Two bosons and an impurity in a one-dimensional trap

Two identical bosons A of mass 1 and an atom B of mass 4 move on a continuous line, each in a harmonic trap with ħ = ω = 1. Pairs repel by gδ(x − x′), with g(AA) = 1 and g(AB) = 3. E is the lowest level of odd parity of the internal motion, without the centre of mass's ½.

Bounds are rounded outwards (lower ones down, upper ones up). Gaps come from the printed numbers.

In mass-scaled coordinates this is a plane oscillator, where a pair of reduced mass μ makes a δ line of strength γ = g√μ: 1√(1/2) = 0.70711 for AA and 3√(4/5) = 2.6833 for AB. Each ordering fills a wedge of angle φ, with cos²φ = (1/2) × (4/5)/1² = 2/5 (50.768°) for AAB and cos²φ = (4/5) × (4/5)/4² = 1/25 (78.463°) for ABA. Free levels are 2, 4, 4, 6, 6, 6, 8, 8, …, and hard cores on all three pairs give 1 + 180°/50.768° in AAB, so 2 ≤ E ≤ 4.546.

In the free state with (1, 0) quanta along and across AA, √π V = 0.70711 + 2 × 2.6833 × 2/5 ≈ 2.854, so first order estimates 2 + 2.854/√π = 3.610.

Weinstein weakens each line by letting it act on only n Hermite modes. With G their free resolvent, each negative eigenvalue of 1/γ + G(ε) is a level lifted above ε. Take ε = 2.9 and the mode x exp(−x²/2), which leaves 1.4 for the motion across. On one line G = Γ(−0.45)/2Γ(0.05) = −0.092228. Between lines whose directions differ by θ, √π G = Σⱼ C(2j, j) 4⁻ʲ cos²ʲ⁻¹θ (cos²θ − 2j sin²θ)/(2j + 2 − ε):
AA and AB, θ = 50.768°: √(2/5) × [−1/0.9 − (2/5)/1.1 − (3/10)/3.1 − (4/25)/5.1 − (77/1000)/7.1 + …], so the whole series gives G = −0.578010
AB and the other AB, θ = 180° − 78.463°: −√(1/25) × [−1/0.9 − (47/50)/1.1 − (57/1000)/3.1 − 0.00286/5.1 − 0.000134/7.1 + …], so G = 0.223941.
On AA and the normalized sum of the AB modes (whose coupling to AA gains √2), 1/γ + G = [[1.414214 − 0.092228, −0.817430], [−0.817430, 0.372678 − 0.092228 + 0.223941]], with eigenvalues −0.00076 and 1.83. Of one free level under 2.9, none can stay, so E ≥ 2.9. At 2.95, [[1.369, −0.798], [−0.798, 0.550]] lifts zero of one, too few.

Rayleigh–Ritz with polynomials in each wedge's polar coordinates gives upper bounds. Gaps are relative to the shift from 2, about 0.927.
n | trial functions | lower | upper | gap | time
1 | 4 | 2.90 | 3.11 | 23% | 50 ms
2 | 12 | 2.9247 | 2.9280 | 0.36% | 60 ms
4 | 40 | 2.92668 | 2.92694 | 0.028% | 70 ms
8 | 84 | 2.926896 | 2.926933 | 0.0040% | 0.096 s
16 | 180 | 2.9269262 | 2.9269320 | 0.00063% | 0.19 s
32 | 288 | 2.92693099 | 2.92693196 | 0.00010% | 0.45 s
So 2.92693099 ≤ E ≤ 2.92693196. Eight modes give 2.504 without AA (whose trial ⟨V⟩ is 0.336) and 2.306 without AB (whose trial ⟨V⟩ is 0.226).

The same methods enclose the other low levels of this symmetry.
level | free | bounds (lower at n = 8) | all cores hard
second | 4 | [4.83246, 4.83259] | 1 + 360°/78.463° ≈ 5.588 in ABA
third | 4 | [5.014629, 5.014635] | 3 + 180°/50.768° ≈ 6.546 in AAB
fourth | 6 | [6.348176, 6.348178] | 3 + 360°/78.463° ≈ 7.588 in ABA
fifth | 6 | [6.76865, 6.76893] | 1 + 360°/50.768° ≈ 8.091 in AAB
sixth | 6 | [6.973843, 6.973860] | 5 + 180°/50.768° ≈ 8.546 in AAB

Scaling all couplings:
g(AA), g(AB) | lower at n = 16 | upper
0.1, 0.3 | 2.1493780 | 2.1493782
0.5, 1.5 | 2.5825007 | 2.5825026
2, 6 | 3.346712 | 3.346724
10, 30 | 4.1865014 | 4.1865077